A dilute three-dimensional Bose gas with four repulsive steps

Spinless bosons fill space, with ħ = mass = 1 and a pair potential v(r) that is 100 up to r = 0.1, 4 up to r = 0.7, 2.25 up to r = 0.9, 1 up to r = 1 and 0 beyond. We bound the ground-state energy per particle, e, in the thermodynamic limit, at the densities n = 0.00001, n = 2×10⁻⁷, n = 5×10⁻⁹ and n = 10⁻¹³.

Bounds on e are rounded outwards (lower ones down, upper ones up), and the gaps between them come from the printed numbers. Each k² is rounded down.

Solve ∇²f = vf outwards, with sinh(κr)/r and cosh(κr)/r, κ = √v: κ = 10 gives f′/f = 3.130 at r = 0.1, κ = 2 gives f′/f = 0.8575 at r = 0.7, κ = 1.5 gives f′/f = 0.7747 at r = 0.9 and κ = 1 gives f′/f = 0.6713 at r = 1. Matching 1 − a/r gives the scattering length a = 0.6713/1.6713 = 0.4017. Energies marked * are in units of the dilute limit, 2πna. The mean field would give e* ≤ 2.164.

Dyson's lemma. If −∇²f + vf = k²f has f > 0 and f′ ≥ 0 up to R, then integrating along rays in the other particles' Voronoi cells gives H ≥ k²X/2, where X counts the particles with a neighbour within R. The others form a packing, so their share is at most √2/(nR³) (Hales), and e ≥ k²(1 − share)/2.

From above, take such an f with f′(b) just above 0, scaled to 1 from b on. Its product over pairs has e = (n/2)∫g(v − ½∇²ln f) (Jackson–Feenberg). The bracket is nonnegative, and as f ≤ 1 the pair distribution obeys g ≤ f²/(1 − h)², with h = n∫(1 − f²). So e ≤ e₂/(1 − h)², where e₂ = (n/2)∫(f′² + vf²).

Quantity | n = 0.00001 | n = 2×10⁻⁷ | n = 5×10⁻⁹ | n = 10⁻¹³
na³ | 6.48×10⁻⁷ | 1.30×10⁻⁸ | 3.24×10⁻¹⁰ | 6.48×10⁻¹⁵
R | 66 | 230 | 860 | 32000
k² | 0.00000423 | 9.93×10⁻⁸ | 1.89×10⁻⁹ | 3.67×10⁻¹⁴
packed share | 0.492 | 0.5812 | 0.445 | 0.4316
e* ≥ | 0.0425 | 0.0411 | 0.0415 | 0.0413
b | 20 | 80 | 300 | 10000
h | 0.00408 | 0.00130 | 0.000455 | 0.0000101
e₂* | 1.0246 | 1.00605 | 1.0016 | 1.0000
e* ≤ | 1.0331 | 1.0087 | 1.0026 | 1.0001

Cells (Lieb–Yngvason). In Neumann cells of side ℓ, keep a share η of the kinetic energy, with gap Δ = ηπ²/(2ℓ²), and turn the rest into UX, with U = (1 − η)k²/2. In the constant state |0⟩ of p particles, let q be the chance that a pair is within R, and q₀ ≤ 1 its value without walls. Then ⟨X⟩ ≥ x = p(q/q₀)(1 − (1 − q₀)^(p−1)), and counting pairs gives ⟨X²⟩/⟨X⟩ ≤ w = min(p, p(p − 1)q[2 + (p − 2)(4q₀ + (p − 3)q)]/x). Since X ≥ X|0⟩⟨0|X/⟨X⟩, the cell's energy Eₚ is at least the smaller root of E² − (Δ + Uw)E + ΔUx, and E₁ = 0. If Eₚ ≥ μp − c up to a p at which Eₚ ≥ μp, superadditivity extends that to all p, and e ≥ μ − c/(nℓ³). The tables show a few p, and their x, w and Eₚ* use unrounded inputs.

n = 0.00001: ℓ = 66, R = 21, k² = 0.000134 and η = 0.3 give Δ* = 13.5, U* = 1.86 and q = 0.09168. Take μ* = 0.4477.
p | 2 | 6 | 10
x | 0.1834 | 2.102 | 4.951
w | 2.000 | 6.000 | 10.00
Eₚ* | 0.2713 | 2.364 | 4.497
Eₚ* − μ*p | −0.6241 | −0.3222 | 0.02
The worst of all p ≤ 10 is p = 2, so e* ≥ 0.4477 − 0.6241/2.87496, which certifies 0.230.

n = 2×10⁻⁷: ℓ = 270, R = 68, k² = 0.00000387 and η = 0.22 give Δ* = 29.5, U* = 2.99 and q = 0.04953. Take μ* = 0.6260.
p | 2 | 3 | 10 | 17
x | 0.09907 | 0.2873 | 3.434 | 8.429
w | 2.000 | 2.346 | 8.978 | 17.00
Eₚ* | 0.2480 | 0.7077 | 6.018 | 10.68
Eₚ* − μ*p | −1.004 | −1.1703 | −0.242 | 0.038
The worst of all p ≤ 17 is p = 3, so e* ≥ 0.6260 − 1.1703/3.9366, which certifies 0.328.

n = 5×10⁻⁹: ℓ = 1100, R = 200, k² = 1.51×10⁻⁷ and η = 0.18 give Δ* = 58.2, U* = 4.91 and q = 0.02034. Take μ* = 0.8638.
p | 2 | 3 | 6 | 13 | 19
x | 0.04068 | 0.1205 | 0.5802 | 2.768 | 5.650
w | 2.000 | 2.127 | 2.784 | 6.126 | 11.38
Eₚ* | 0.1712 | 0.5050 | 2.385 | 10.12 | 16.54
Eₚ* − μ*p | −1.5564 | −2.0864 | −2.7978 | −1.1094 | 0.1278
The worst of all p ≤ 19 is p = 6, so e* ≥ 0.8638 − 2.7978/6.655, which certifies 0.443.

n = 10⁻¹³: ℓ = 67000, R = 5500, k² = 7.24×10⁻¹² and η = 0.084 give Δ* = 366, U* = 13.1 and q = 0.002109. Take μ* = 1.434.
p | 2 | 15 | 30 | 65 | 99
x | 0.004218 | 0.4363 | 1.777 | 8.163 | 18.32
w | 2.000 | 2.487 | 3.980 | 11.63 | 25.17
Eₚ* | 0.05171 | 5.334 | 21.53 | 91.95 | 166.0
Eₚ* − μ*p | −2.81629 | −16.176 | −21.49 | −1.26 | 24.034
The worst of all p ≤ 99 is p = 30, so e* ≥ 1.434 − 21.49/30.0763, which certifies 0.719.

Result | n = 0.00001 | n = 2×10⁻⁷ | n = 5×10⁻⁹ | n = 10⁻¹³
e* ≥, cells reoptimized for Temple's Ux(Δ − Uw)/(Δ − Ux) | 0.199 | 0.296 | 0.412 | 0.714
best gap/upper bound | 78% | 67% | 56% | 28%